Exactly solvable pieces for the SU(3) Heisenberg model on a planar tiling (3¹²; 3².4.3².4; 3².4²; 4³), J = (1/4, 3/4, 1/4, 1)

SU(3) spins, each with three colours, sit on an infinite planar tiling with the polygons (3¹²; 3².4.3².4; 3².4²; 4³) around its vertices. Its 2D cell has twelve sites (A, B1 to B3, C1 to C6, D1, D2), and B1(−1,1) is B1 shifted by (−1,1) cells. Each cell's 30 bonds form four symmetry classes:
class 1, J₁ = 1/4: A–B1, A–B1(−1,1), A–B2, A–B2(0,1), A–B3, A–B3(−1,0) (making a connected net)
class 2, J₂ = 3/4: B1–C1, B1–C2, B1–C5, B1–C6(0,−1), B2–C2, B2–C3(0,−1), B2–C4(−1,0), B2–C5(−1,0), B3–C1, B3–C3, B3–C4, B3–C6 (making a connected net)
class 3, J₃ = 1/4: C1–D1, C2–D2(0,−1), C3–D2, C4–D1, C5–D1, C6–D2 (making three-arm stars)
class 4, J₄ = 1: A–C1, A–C2, A–C3, A–C4(−1,0), A–C5(−1,1), A–C6(−1,0) (making six-arm stars)
H = Σ J Pᵢⱼ counts each bond once, and Pᵢⱼ swaps two sites' colours. Bound the ground-state energy per site, e.

Decimal bounds are rounded outwards (lower ones down, upper ones up). Gaps and percentages come from the printed numbers.

Let pₖ be the mean of ⟨P⟩ over class k. The classes have 1/2, 1, 1/2 and 1/2 bonds per site, so e = (1/8)p₁ + (3/4)p₂ + (1/8)p₃ + (1/2)p₄. An operator inequality on a small piece, averaged over its symmetry copies, constrains p₁, p₂, p₃ and p₄ in any state. Minimizing e under such constraints gives a lower bound. A piece's sites are numbered as listed. The sum C of all swaps within a set equals Σ (column − row) over the boxes of its Young diagram, which has at most three rows, and subsets' diagrams combine by the Littlewood–Richardson rule. Diagrams are given by row lengths, in the order of the C terms.

Single bonds allow −1 ≤ p₁, p₂, p₃, p₄ ≤ 1, so e ≥ −3/2, with the optimum p = (−1, −1, −1, −1).

Stars.
(a) On the four-arm star {B1, C1, C2, C5, C6(0,−1)}, P₁₂+P₁₃+P₁₄+P₁₅ = C(1…5) − C(2…5) has minimum −2, at [2,2,1] [2,2] (C = −2, 0) and [3,1,1] [3,1] (C = 0, 2), and next −1, at [4,1] [4] (C = 5, 6). Its four bonds of class 2 give 4p₂ ≥ −2, which the last optimum's −4 violates.
(b) The four-arm star {C1, A, B1, B3, D1} has the levels of (a). Its bonds 1–3, 1–4 (class 2), 1–5 (class 3) and 1–2 (class 4) give 2p₂ + p₃ + p₄ ≥ −2, which the last optimum's −4 violates.
(c) On the six-arm star {A, C1, C2, C3, C4(−1,0), C6(−1,0), C5(−1,1)}, P₁₂+P₁₃+P₁₄+P₁₅+P₁₆+P₁₇ = C(1…7) − C(2…7) has minimum −2, at [3,3,1] [3,3] (C = 1, 3), [4,2,1] [4,2] (C = 3, 5) and [5,1,1] [5,1] (C = 7, 9), and next −1. Its six bonds of class 4 give 6p₄ ≥ −2, which the last optimum's −6 violates.
(d) The six-arm star {B1, A, C1, C2, C5, C6(0,−1), A(1,−1)} has the levels of (c). Its bonds 1–2, 1–7 (class 1) and 1–3, 1–4, 1–5, 1–6 (class 2) give 2p₁ + 4p₂ ≥ −2, which the last optimum's −6 violates.
By (a), (b), (c) and (d), e = (1/16)(4p₂) + (1/8)(2p₂ + p₃ + p₄) + (1/16)(6p₄) + (1/16)(2p₁ + 4p₂) ≥ −1/8 − 1/4 − 1/8 − 1/8 = −5/8, now at p = (0, −1/2, −2/3, −1/3).

Simplices gain nothing, as p = (0, −1/2, −2/3, −1/3) still satisfies the one inequality kept for these pieces: p₁ + p₂ + p₄ ≥ −3, from equal weights on the triangle {A, B3, C1}.

Complete multipartite pieces.
(e) On the square {B1, D1, C1, C5} (opposite corners first), P₁₃+P₁₄+P₂₃+P₂₄ = C(1…4) − C(3,4) − C(1,2) has minimum −2, at [2,1,1] [2] [1,1] (C = −2, 1, −1) and [2,2] [2] [2] (C = 0, 1, 1), up to swapping like groups of sites, and next 0, for example at [2,1,1] [1,1] [1,1] (C = −2, −1, −1). Its bonds 1–3, 1–4 (class 2) and 2–3, 2–4 (class 3) give 2p₂ + 2p₃ ≥ −2, which the last optimum's −7/3 violates.
By (a), (c), (d) and (e), e = (3/32)(4p₂) + (1/12)(6p₄) + (1/16)(2p₁ + 4p₂) + (1/16)(2p₂ + 2p₃) ≥ −3/16 − 1/6 − 1/8 − 1/8 = −29/48, now at p = (0, −1/2, −1/2, −1/3).

Pieces with weighted inner bonds gain nothing, as p = (0, −1/2, −1/2, −1/3) still satisfies all 50 inequalities kept for these pieces, which aren't listed here.

Trial states give upper bounds.
A group of n sites, antisymmetrized in n colours, has P = −1 inside. Between groups of n and m sites with s colours in common, ⟨P⟩ = s/(nm).
Colour {A, C1} with 1,2, {B1, C5} with 2,3, {B2, C2} with 1,3, {B3, C6} with 1,3, {C3, D2} with 2,3 and {C4, D1} with 2,3, and repeat in every cell. Then p₁ = 1/4, p₂ = (3 × (−1) + 9 × 1/4)/12 = −1/16, p₃ = (2 × (−1) + 3 × 1/4 + 1/2)/6 = −1/8 and p₄ = (−1 + 5 × 1/4)/6 = 1/24, so e ≤ −1/96 < −0.0104.
Colour {A, C1, C3} with 1,2,3, {B1, C2, D2(0,−1)} with 1,2,3, {B2, C5(−1,0), D1(−1,0)} with 1,2,3 and {B3, C4, C6} with 1,2,3, and repeat in every cell. Then p₁ = 1/3, p₂ = (4 × (−1) + 8 × 1/3)/12 = −1/9, p₃ = (2 × (−1) + 4 × 1/3)/6 = −1/9 and p₄ = (2 × (−1) + 4 × 1/3)/6 = −1/9, so e ≤ −1/9 < −0.1111.
Random colours have e = 1/2, and the second state gains 11/18 on that.

Each row keeps the pieces above it, except in the last column. Gaps run from the exact fractions above to the −1/9 of the second state, relative to that gain.
pieces added | inequalities kept for these pieces (the strongest for each left side) | e ≥ | gap | e ≥ from these and single bonds
single bonds | 8 | −1.5000 | 227% | −1.5000
stars | 20 | −0.6250 | 84% | −0.6250
simplices | 1 | −0.6250 | 84% | −1.5000
complete multipartite pieces | 3 | −0.6042 | 81% | −0.7500
pieces with weighted inner bonds | 50 | −0.6042 | 81% | −0.8750
The last column also rests on:
  2p₂ + 2p₄ ≥ −2, from equal weights on the square {A, B1, C1, C2} (opposite corners first)
  2p₁ + 2p₂ ≥ −2, from equal weights on the square {A, C1, B1, B3} (opposite corners first)
  −p₁ + 2p₂ + 2p₄ ≥ −3, from weights 2 (1–2, 1–3) and −1 (2–3) on the triangle {C1, A, B1}
  p₁ + 6p₂ + 2p₄ ≥ −5, from weights 3 (2–3, 2–4) and 1 (1–2, 1–3, 1–4) on the braced square {A, B1, C1, C2}
  p₁ + 4p₂ + 3p₄ ≥ −4, from weights 2 (3–4, 3–5) and 1 (1–2, 1–3, 1–4, 1–5) on the 5-site piece {A, C3, B1, C1, C2}
  for complete multipartite pieces, e = (1/4)(2p₂ + 2p₄) + (1/16)(2p₁ + 2p₂) + (1/16)(2p₂ + 2p₃) ≥ −1/2 − 1/8 − 1/8 = −3/4
  for pieces with weighted inner bonds, e = (1/8)p₃ + (1/32)(−p₁ + 2p₂ + 2p₄) + (1/32)(p₁ + 6p₂ + 2p₄) + (1/8)(p₁ + 4p₂ + 3p₄) ≥ −1/8 − 3/32 − 5/32 − 1/2 = −7/8
Of the inequalities kept in all rows together, 63 aren't printed above, as no bound in the table needs them.

So −0.6042 ≤ e ≤ −0.1111. The second state leaves slack 14/9 in (a), 4/3 in (c), 20/9 in (d) and 14/9 in (e). Multiplied by 3/32, 1/12, 1/16 and 1/16, that is 29.6%, 22.5%, 28.2% and 19.7% of the gap of 71/144. With e ≤ −1/9, single bonds and the lettered inequalities force −0.500 ≤ p₂ ≤ 0.408; −0.334 ≤ p₄ ≤ 0.653.

With unweighted pieces alone, the bound depends on the number of colours as follows:
colours | inequalities that decide | e ≥
2 | 4p₂ ≥ −1 (four-arm star); 2p₂ + p₃ + p₄ ≥ −1 (four-arm star); 6p₄ ≥ −1 (six-arm star); p₁ + p₂ + p₄ ≥ 0 (triangle) | −25/96
3 | 4p₂ ≥ −2 (four-arm star); 6p₄ ≥ −2 (six-arm star); 2p₁ + 4p₂ ≥ −2 (six-arm star); 2p₂ + 2p₃ ≥ −2 (square) | −29/48
4 | 4p₂ ≥ −3 (four-arm star); 2p₂ + p₃ + p₄ ≥ −3 (four-arm star); 6p₄ ≥ −3 (six-arm star); 2p₁ + 4p₂ ≥ −3 (six-arm star) | −15/16
5 | p₂ ≥ −1 (bond); p₃ ≥ −1 (bond); 6p₄ ≥ −4 (six-arm star); 2p₁ + 4p₂ ≥ −4 (six-arm star) | −29/24
6 | p₂ ≥ −1 (bond); p₃ ≥ −1 (bond); 6p₄ ≥ −5 (six-arm star); 6p₁ + 6p₄ ≥ −5 (twelve-arm star) | −31/24
8 | p₂ ≥ −1 (bond); p₃ ≥ −1 (bond); p₄ ≥ −1 (bond); 6p₁ + 6p₄ ≥ −7 (twelve-arm star) | −67/48